Sums of squares for the transverse-field Ising chain

Each site n ∈ ℤ has a spin ½, with Pauli matrices Xₙ, Yₙ, Zₙ, and

H = Σₙ [−XₙXₙ₊₁ − 1.5 Zₙ].

Bound the ground-state energy per site, e, by writing H as a constant plus squares.

Bounds are rounded outwards (lower ones down, upper ones up), but values after ≈ are rounded to the nearest. Gaps come from the printed numbers, unless stated otherwise.

Term by term, e ≥ −2.5. Anticommuting terms do better: (−X₁X₂ − 1.5Z₁)² = 3.25, so e ≥ −√3.25 ≥ −1.803.

A square A†A has a nonnegative mean, and a Pauli string's lies in [−1, 1]. Write ≃ for equality once summed over translates.
A = 9X₁ + 5iY₁ − 11X₂ − 8iY₂ − 2iY₃ has A†A = 295 − 90Z₁ − 176Z₂ − 198X₁X₂ − 80Y₁Y₂ + 32Y₂Y₃ − 20Y₁Y₃ ≃ 295 − 266Z₁ − 198X₁X₂ − 48Y₁Y₂ − 20Y₁Y₃.
B = 5X₁ − 11X₂ − 10iY₂ − 4iY₃ − 2iY₄ has B†B = 266 − 220Z₂ − 110X₁X₂ + 80Y₂Y₃ + 16Y₃Y₄ + 40Y₂Y₄ ≃ 266 − 220Z₁ − 110X₁X₂ + 96Y₁Y₂ + 40Y₁Y₃.
The summand of H is then ≃ (1/253) A†A + (1/506) B†B − 428/253 − (7/506) Z₁, so e ≥ −428/253 − 7/506 = −863/506 ≈ −1.7055.

A better choice:
C = 9 − 7Z₂ + 2iX₁Y₂ − 7X₂X₃ − 2iX₂Y₃ − 2iY₂X₃ has C†C = 191 − 154Z₂ − 28Z₃ − 28X₁X₂ − 98X₂X₃ − 28Y₂Y₃ + 8Z₂Z₃ − 8X₁X₃ + 28X₁Z₂X₃ ≃ 191 − 182Z₁ − 126X₁X₂ − 28Y₁Y₂ + 8Z₁Z₂ − 8X₁X₃ + 28X₁Z₂X₃.
D = 4 + iX₁Y₂ − 11X₂X₃ − 3iX₂Y₃ − 8iY₂X₃ + X₃X₄ − 2iY₁X₃ has D†D = 216 − 176Z₂ − 66Z₃ + 32Y₁Y₂ − 88X₂X₃ + 48Z₂Z₃ + 8X₃X₄ − 16X₁X₃ − 22X₂X₄ + 22X₁Z₂X₃ + 6X₂Z₃X₄ ≃ 216 − 242Z₁ − 80X₁X₂ + 32Y₁Y₂ + 48Z₁Z₂ − 38X₁X₃ + 28X₁Z₂X₃.
E = 11 − 9Z₄ − iX₁Y₂ − 3iX₂Y₃ + 3iY₂X₃ − 4X₃X₄ − 3X₄X₅ + iY₁X₃ has E†E = 247 − 198Z₄ + 6Y₁Y₂ − 18Z₂Z₃ − 88X₃X₄ − 66X₄X₅ − 6X₁X₃ + 24X₃X₅ − 24X₂Z₃X₄ ≃ 247 − 198Z₁ − 154X₁X₂ + 6Y₁Y₂ − 18Z₁Z₂ + 18X₁X₃ − 24X₁Z₂X₃.
The summand of H is then ≃ 0.00224 C†C + 0.00121 D†D + 0.00403 E†E − 1.68461 − 0.00156 Z₁ − 0.00034 X₁X₂ − 0.00018 Y₁Y₂ − 0.00346 Z₁Z₂ − 0.00864 X₁X₃ + 0.00012 X₁Z₂X₃, so e ≥ −1.69891, after subtracting the sizes of the leftover strings.

Matrix-product states of bond dimension χ give e ≤ −1.67173 (χ = 2) and −1.67192 (χ = 4 to 32). From its unrounded means, the best has ⟨C†C⟩ = 1.32, ⟨D†D⟩ = 3.0 and ⟨E†E⟩ = 3.0. With their weights these contribute 0.0030 + 0.0036 + 0.0121 = 0.0187 to its excess of about 0.0270 over −1.69891, and the leftover strings the rest. The best product state found has −1.56250, which puts the correlation energy at about 0.10942. Gaps to −1.67192 below are fractions of that.

A semidefinite program finds the best squares built from all strings, of limited length, in a window of sites, with leftover terms of H bounded by their size:

most factors | most sites spanned | window | strings | e ≥ | gap | time
1 | 1 | 4 | 13 | −1.703 | 28% | 0.01 s
1 | 1 | 12 | 37 | −1.684 | 11% | 0.02 s
2 | 2 | 4 | 40 | −1.691 | 17% | 0.01 s
2 | 2 | 10 | 112 | −1.6731 | 1.1% | 0.1 s
2 | 3 | 6 | 100 | −1.6762 | 3.9% | 0.08 s
3 | 3 | 4 | 112 | −1.691 | 17% | 0.05 s
3 | 3 | 6 | 208 | −1.6762 | 3.9% | 0.4 s
2 | 3 | 10 | 184 | −1.67243 | 0.47% | 0.4 s
3 | 3 | 8 | 304 | −1.6732 | 1.2% | 3 s
3 | 4 | 6 | 397 | −1.6762 | 3.9% | 2 s

So −1.67243 ≤ e ≤ −1.67192. The lower bound comes from the row (2, 3, 10), by a separate certificate that is not printed. The row (2, 3, 10) falls from −1.67243 to −1.67267 when the squares may not use Yₙ anywhere, −1.67262 without Xₙ, −1.67247 without XₙXₙ₊₁, −1.67247 without XₙXₙ₊₂ and −1.67246 without Zₙ. Dropping YₙZₙ₊₁, ZₙYₙ₊₁ or YₙXₙ₊₁ alone widens its unrounded gap by under 4%. Other strings, which it uses no more than these, were not tested.

uncertified mean | best row's optimum | trial state
XₙXₙ₊₁ | 0.361 | 0.356
Zₙ | 0.874 | 0.877
YₙYₙ₊₁ | −0.270 | −0.271
ZₙZₙ₊₁ | 0.862 | 0.866
XₙXₙ₊₂ | 0.193 | 0.182
XₙZₙ₊₁Xₙ₊₂ | 0.071 | 0.063